Lehmann's bounds on four ¹Σ⁺ levels of CHeH⁷⁺ (line, R = 1.5 bohr)

Two electrons move in the continuum around fixed nuclei: He, C and H lie on a line in that order, with spacing R, where R = 1.5. In atomic units Ĥ = h₁ + h₂ + 1/r₁₂, with h = −∇²/2 − 2/r_He − 6/r_C − 1/r_H. Energies omit the nuclear repulsion, 6/1.5 + 12/1.5 + 2/3 ≈ 12.667. The point group is C∞v, of whose rotations about the z axis only multiples of 45° are used to sort the states. In the sector ¹Σ⁺ (totally symmetric), the levels are E₀ ≤ E₁ ≤ …, with each multiplet counted once. Enclose the lowest few together.

Energy bounds are rounded outwards (lower ones and ρ down, upper ones up), and certified gaps are rounded up. Heights above E₀ and their percentages come from the printed bounds.

The states of h below −1.98 are counted by the eigenvalues above 1 of its Birman–Schwinger kernel. Expanding that in 1950 Sturmians, with a bound on the rest, shows that eigenvalue number 31 is at most 0.972, so there are only 30: 10×σ + 6×π + 3×δ + φ. Gaussian orbitals |i⟩ approximate those, and 6×σ + 3×π + δ more allow for correlation. Bounds on their residuals prove h ≥ Σ eᵢ|i⟩⟨i| − 1.98(1 − P), where P projects on all 44. These are the main ones used below, with their radius about the centre of charge, their mean inverse distance from each kind of centre (which shows where they sit) and their e:

orbital | √⟨r²⟩ | ⟨1/r_He⟩ | ⟨1/r_C⟩ | ⟨1/r_H⟩ | e
1σ | 0.333 | 0.67 | 6.00 | 0.67 | −20.002
2σ | 1.02 | 1.42 | 1.26 | 0.46 | −7.159
3σ | 1.11 | 0.50 | 1.49 | 0.98 | −6.410
4σ | 1.4 | 1.77 | 1.06 | 0.43 | −5.206
5σ | 1.8 | 0.48 | 0.83 | 1.31 | −3.971
6σ | 2.1 | 0.53 | 0.76 | 0.56 | −3.419
7σ | 2.1 | 0.69 | 0.56 | 0.57 | −2.872

Without repulsion a configuration has its bare energy, the sum of its e. A state with an electron outside P is only known to lie above −20.002 − 1.98 = −21.982, a ceiling on every bound from these orbitals. Bazley's projection restores part of the repulsion: by Cauchy–Schwarz, 1/r₁₂ is at least the operator that is (Q r₁₂ Q)⁻¹ on a set Q of configurations and 0 elsewhere, so that replacement lowers every level.

Alone in Q, a configuration is lifted by 1/⟨r₁₂⟩, which is less than its true ⟨1/r₁₂⟩, while the others stay at their bare energies. The lowest few are:

sector | configuration | bare | ⟨r₁₂⟩ | bare + 1/⟨r₁₂⟩ | ⟨1/r₁₂⟩
¹Σ⁺ | (1σ)² | −20.002 − 20.002 = −40.004 | 0.3646 | −37.26 | 3.75
¹Σ⁺ | 1σ 2σ | −20.002 − 7.159 = −27.161 | 1.060 | −26.22 | 1.27
¹Σ⁺ | 1σ 3σ | −20.002 − 6.410 = −26.412 | 0.9658 | −25.38 | 1.45
¹Σ⁺ | 1σ 4σ | −20.002 − 5.206 = −25.208 | 1.370 | −24.48 | 1.05
¹Σ⁺ | 1σ 5σ | −20.002 − 3.971 = −23.973 | 1.580 | −23.34 | 0.839
¹Σ⁺ | 1σ 6σ | −20.002 − 3.419 = −23.421 | 1.949 | −22.91 | 0.724
¹Σ⁺ | 1σ 7σ | −20.002 − 2.872 = −22.874 | 2.042 | −22.38 | 0.565

That projection supplies a ρ ≤ Eₙ. Take the lowest n Ritz functions ψ of K correlated Gaussians, with upper bounds λ and residuals r = (Ĥ − λ)ψ. If their matrix of (Ĥ − x)(Ĥ − ρ) has k negative eigenvalues, then at least k levels lie between x and ρ, so Eₙ₋ₖ > x. That is Lehmann's bound. Even with half its kinetic energy, h is certified to stay above −42. So with T the electrons' kinetic energy and any s > 0, Ĥ + c ≥ (T + s)/2 for c = 84 + s/2. Dividing the product by Ĥ + c gives a weighted bound, in which (ρ + c)μ takes the place of ‖r‖² when x is near λ, for a certified μ ≥ 2⟨r|(T + s)⁻¹|r⟩. For comparison, "one by one" estimates the gap from applying that to single functions from the top down, each taking as its ρ the better of the result for the level above and Bazley's bound on it.

¹Σ⁺ has 16·17/2 (σ⊗σ) + 9·10/2 (π⊗π) + 4·5/2 (δ⊗δ) + 1·2/2 (φ⊗φ) = 192 configurations. With Q made from the lowest orbitals:

orbitals | size of Q | E₀ ≥ | E₁ ≥ | E₂ ≥ | E₃ ≥ | E₄ ≥
1 | 1 | −37.262 | −27.161 | −26.412 | −25.208 | −23.973
2 | 3 | −37.243 | −26.412 | −26.207 | −25.208 | −23.973
3 | 6 | −37.194 | −26.207 | −25.336 | −25.208 | −23.973
5 | 7 | −37.189 | −26.206 | −25.332 | −25.208 | −23.973
7 | 16 | −37.163 | −26.143 | −25.309 | −24.364 | −23.421
12 | 25 | −37.144 | −26.136 | −25.273 | −24.363 | −23.293
18 | 47 | −37.135 | −26.131 | −25.269 | −24.327 | −23.290
30 | 83 | −37.124 | −26.125 | −25.254 | −24.326 | −23.262
36 | 140 | −37.039 | −26.098 | −25.207 | −24.264 | −23.232
44 | 192 | −36.674 | −26.062 | −25.124 | −24.199 | −23.185

Take n = 4, ρ = −23.185, s = 20 and c = 94. In brackets is each Ritz value's gap to its weighted lower bound, with both rounded outwards:

K | λ₀ | λ₁ | λ₂ | λ₃ | seconds
8 | −35.729 (53.303) | −25.237 (37.531) | −24.284 (28.016) | −23.286 (19.281) | 0.2
16 | −36.304 (13.588) | −25.822 (12.402) | −24.836 (12.270) | −23.875 (10.576) | 0.5
32 | −36.390 (0.251) | −25.992 (6.456) | −25.037 (3.030) | −24.093 (3.130) | 1.1
64 | −36.405 (0.032) | −26.032 (0.244) | −25.076 (0.487) | −24.151 (0.903) | 2.9
128 | −36.4074 (0.0024) | −26.036 (0.023) | −25.081 (0.043) | −24.157 (0.093) | 8.6
256 | −36.40757 (0.00041) | −26.0368 (0.0041) | −25.0818 (0.0062) | −24.157 (0.022) | 30

At K = 256, the certified gaps compare with the estimates from the matrix's diagonal alone:

level | ‖r‖²/(ρ − λ) | unweighted gap | μ(ρ + c)/(ρ − λ) | weighted gap | one by one
E₀ | 13.4/13.22257 ≈ 1.0 | 1.2 | 7.47×10⁻⁵·70.815/13.22257 ≈ 0.00040 | 0.00041 | 0.00049
E₁ | 9.50/2.8518 ≈ 3.3 | 10 | 0.000161·70.815/2.8518 ≈ 0.0040 | 0.0041 | 0.012
E₂ | 13.5/1.8968 ≈ 7.1 | 6.8 | 0.000165·70.815/1.8968 ≈ 0.0062 | 0.0062 | 0.013
E₃ | 11.1/0.972 ≈ 11 | 5.2 | 0.000282·70.815/0.972 ≈ 0.021 | 0.022 | 0.021

level | leading configurations (uncertified) | best enclosure | height above E₀
E₀ | (1σ)² 99% | [−36.40798, −36.40757] | —
E₁ | 1σ 2σ 94% | [−26.0409, −26.0368] | [10.36667, 10.37118] (±0.022%)
E₂ | 1σ 3σ 95% | [−25.0880, −25.0818] | [11.31957, 11.32618] (±0.029%)
E₃ | 1σ 4σ 92% | [−24.179, −24.157] | [12.22857, 12.25098] (±0.092%)